Keeping one direction of a positive remainder for a quartic single well

A particle on the line has H = −d²/dx² + V with V = 9x⁴ + x³/2 − x/2 (ħ²/2m = 1). E₀ is its lowest energy. Compare V with a solvable potential, then improve that bound by the Cauchy–Schwarz inequality.

Bounds are rounded outwards (lower ones down, upper ones up). Percentages come from the rounded numbers as printed.

With the harmonic potential V₀ = 9x², H₀ has levels eₙ = 3(2n + 1). It has φ = e^(−3x²/2) at energy e₀ = 3 and a gap Δ = 6 above it. The remainder P = V − V₀ + 8/3 is nonnegative,
  V − V₀ + 8/3 = 9x⁴ + x³/2 − 9x² − x/2 + 8/3 = (x + 3/4)²[9(x − 13/18)² + 1/99] + (129/176)(x − 1/6)² ≥ 0
and dropping it gives E₀ ≥ 3 − 8/3 = 1/3.

Keep instead P ≥ |Pφ⟩⟨Pφ|/⟨P⟩ and H₀ ≥ e₀ + Δ(1 − |φ⟩⟨φ|). Their sum exceeds e₀ by at least the lower eigenvalue δ of a 2 × 2 matrix on the span of φ and Pφ, with trace Δ + ⟨P²⟩/⟨P⟩ and determinant Δ⟨P⟩. Averaging over the normalized φ², x is Gaussian with mean 0 and variance 1/6, so ⟨x⟩ = 0, ⟨x²⟩ = 1/6, ⟨x³⟩ = 0, ⟨x⁴⟩ = 1/12, ⟨x⁵⟩ = 0, ⟨x⁶⟩ = 5/72, ⟨x⁷⟩ = 0 and ⟨x⁸⟩ = 35/432. Then
  ⟨P⟩ = ⟨9x⁴ + x³/2 − 9x² − x/2 + 8/3⟩ = 3/4 − 3/2 + 8/3 = 23/12
  ⟨P²⟩ = ⟨81x⁸ + 9x⁷ − 647x⁶/4 − 18x⁵ + 257x⁴/2 + 35x³/3 − 191x²/4 − 8x/3 + 64/9⟩ = 105/16 − 3235/288 + 257/24 − 191/24 + 64/9 = 1495/288
  trace = 6 + (1495/288)/(23/12) = 209/24 and determinant = 23/2
so E₀ ≥ 1/3 + δ = 1/3 + 209/48 − √((209/48)² − 23/2) > 1.956. From above, φ itself gives E₀ ≤ 1/3 + 23/12 = 9/4 = 2.25.

So 1.956 ≤ E₀ ≤ 2.250, a gap of 13% of the zero-point energy (2.29). Numerically (uncertified) E₀ ≈ 2.2032. On the same scale the lower bounds 0.333 and 1.956 miss it by 82% and 11%, and the upper by 2.0%. The projection recovers 87% of what dropping P lost.